Magnetization steps of spins 1/2 on a 16-site fragment of the simple cubic lattice

All 16 sites have spin s = 1/2. H = Σ J Sᵢ·Sⱼ over 23 bonds:
J = 1 on 1–2, 1–4, 2–3, 2–6, 3–8, 4–6, 4–9, 5–6, 5–10, 6–7, 6–8, 6–11, 7–12, 8–13, 9–11, 9–14, 10–11, 11–12, 11–13, 11–15, 13–16, 14–15, 15–16
Bound the lowest energy E(S) of each total spin. With M the total Sᶻ, which M are provably the ground state's in H − hM?

Bounds on E(S) are rounded outwards (lower ones down, upper ones up), and the largest ε is rounded up. Gaps, steps and percentages come from the printed numbers.

The polarized state has E(8) = 23×0.25 = 5.75. A magnon Σ uᵢS⁻ᵢ lowers this by ε if εuᵢ = Σⱼ J sⱼ(uᵢ − uⱼ). Here Σⱼ J sⱼ is 1 on {1,3,5,7,10,12,14,16}, 1.5 on {2,4,8,9,13,15} and 3 on {6,11}. The largest ε is just under 4.0684. Magnons are bosons whose hard cores and SᶻSᶻ repulsion (J > 0) only raise the energy, so E(8 − k) ≥ 5.75 − 4.0684k, and ε is the saturation field.

For S = 6, split H − (11/4)M into solvable pieces, whose minima add up to a lower bound. S(A) sums the spins on the sites A, and a ⊗ b → c gives the sizes of two spins and of their sum. M′ is a piece's own M:
  (9/16) S₁·S₄ − (9/16)M′ is least at 1/2 ⊗ 1/2 → 0: (9/16)×(−3/4) − (9/16)×0 = −27/64; likewise S₃·S₈, S₉·S₁₄ and S₁₃·S₁₆
  S₅·S₁₀ − M′ is least at 1/2 ⊗ 1/2 → 0: −3/4 − 1×0 = −3/4; likewise S₇·S₁₂
  S₂·S(1,3) − (3/2)M′ is least at 1/2 ⊗ 1 → 1/2: −1 − (3/2)×(1/2) = −7/4; likewise S₁₅·S(14,16)
  (7/16) S₄·S(1,9) − (21/32)M′ is least at 1/2 ⊗ 1 → 1/2: (7/16)×(−1) − (21/32)×(1/2) = −49/64; likewise S₈·S(3,13), S₉·S(4,14) and S₁₃·S(8,16)
  (1/2) S₆·S(4,8) − (3/4)M′ is least at 1/2 ⊗ 1 → 1/2: (1/2)×(−1) − (3/4)×(1/2) = −7/8; likewise S₁₁·S(9,13)
  (1/3) S₆·S(5,7) − (1/2)M′ is least at 1/2 ⊗ 1 → 1/2: (1/3)×(−1) − (1/2)×(1/2) = −7/12; likewise S₁₁·S(10,12)
  (5/8) S₆·S(2,5,7) − (5/4)M′ is least at 1/2 ⊗ 3/2 → 1: (5/8)×(−5/4) − (5/4)×1 = −65/32; likewise S₁₁·S(10,12,15)
  (1/3) S₆·S(2,4,8,11) is least at 1/2 ⊗ 2 → 3/2: (1/3)×(−3/2) = −1/2; likewise S₁₁·S(6,9,13,15)
  (1/24) S₆·S(2,4,5,7,8,11) is least at 1/2 ⊗ 3 → 5/2: (1/24)×(−2) = −1/12; likewise S₁₁·S(6,9,10,12,13,15)
  (1/8) S(4,11)·S(6,9) − (1/8)M′ is least at 1 ⊗ 1 → 0: (1/8)×(−2) − (1/8)×0 = −1/4; likewise S(6,13)·S(8,11)
Bonds in several pieces get their full J: 9/16 + 7/16 = 1 on 1–4; 5/8 + 1/3 + 1/24 = 1 on 2–6, 5–6; 1/2 + 1/3 + 1/8 + 1/24 = 1 on 4–6; 2×7/16 + 1/8 = 1 on 4–9; 2×1/3 + 2×1/8 + 2×1/24 = 1 on 6–11 (and bonds equivalent by symmetry). The pieces' fields total 3/2 + 21/32 + 9/16 = 87/32 on 1, 3, 14, 16; 3/2 + 5/4 = 11/4 on 2, 15; 3/4 + 2×21/32 + 9/16 + 1/8 = 11/4 on 4, 8, 9, 13; 5/4 + 1 + 1/2 = 11/4 on 5, 7, 10, 12; 5/4 + 3/4 + 1/2 + 2×1/8 = 11/4 on 6, 11. The field missing on single spins costs at most 4×(1/32)×(1/2) = 1/16. The sum is −4×27/64 − 2×3/4 − 2×7/4 − 4×49/64 − 2×7/8 − 2×7/12 − 2×65/32 − 2×1/2 − 2×1/12 − 2×1/4 − 1/16 = −443/24, so at M = S, E(S) ≥ −443/24 + (11/4)S.

A moment bound minimizes ⟨H⟩ requiring only ⟨O†O⟩ ≥ 0 for spin polynomials O of a given degree, and that S² acts as S(S+1) in the moments used. From degree 2 it also uses two facts about a sector's lowest state: ⟨[H, Sᵢ·Sⱼ×Sₖ]⟩ = 0, and ⟨[O, [H, O]]⟩ ≥ 0 for O = Σ c Sᵢ·Sⱼ. At S = 6 the sizes are 33 (<0.1 s) and 1013 (3 s) moments. Certified bounds on E(S), with the pieces retuned for each S:
S | multiplets | magnons ≥ | pieces ≥ | degree 1 ≥ | degree 2 ≥ | trial ≤
7 | 15 | 1.681 | 1.550 | −9.141 | 1.681 | 1.682
6 | 104 | −2.387 | −1.959 | −11.246 | −1.216 | −1.176
5 | 440 | −6.456 | −4.508 | −13.007 | −3.376 | −3.236
4 | 1260 | −10.524 | −6.528 | −14.447 | −5.178 | −4.984
3 | 2548 | −14.592 | −8.362 | −15.581 | −6.603 | −6.400
2 | 3640 | −18.661 | −9.550 | −16.421 | −7.698 | −7.510
1 | 3432 | −22.729 | −9.750 | −16.975 | −8.454 | −8.320
0 | 1430 | −26.798 | −9.750 | −17.251 | −8.799 | −8.748

Relative to the spectrum's width, about 5.75 + 8.748 = 14.498, the worst gaps to the trial energies are 124% for magnons (at S = 0), 14% for pieces (at S = 2), 75% for degree 1 (at S = 7) and 1.4% for degree 2 (at S = 3).

M = S is lowest wherever its trial energy − hS is below the lower bound − hS′ of every other spin S′. That proves these steps below saturation:
  M = 0 between h = 0 and −8.454 + 8.748 = 0.294
  M = 1 between h = −8.32 + 8.799 = 0.479 and −7.698 + 8.32 = 0.622
  M = 5 between h = −3.236 + 5.178 = 1.942 and −1.216 + 3.236 = 2.02
  M = 6 between h = −1.176 + 3.376 = 2.2 and 1.681 + 1.176 = 2.857
  M = 7 between h = 1.682 + 1.216 = 2.898 and 5.75 − 1.682 = 4.068
The widest of these, at 7/8 of the full M, spans 29% of the saturation field. The table leaves M = 2, 3 and 4 undecided. The graph is bipartite, so Lieb–Mattis gives S = 0 at h = 0 without any numerics.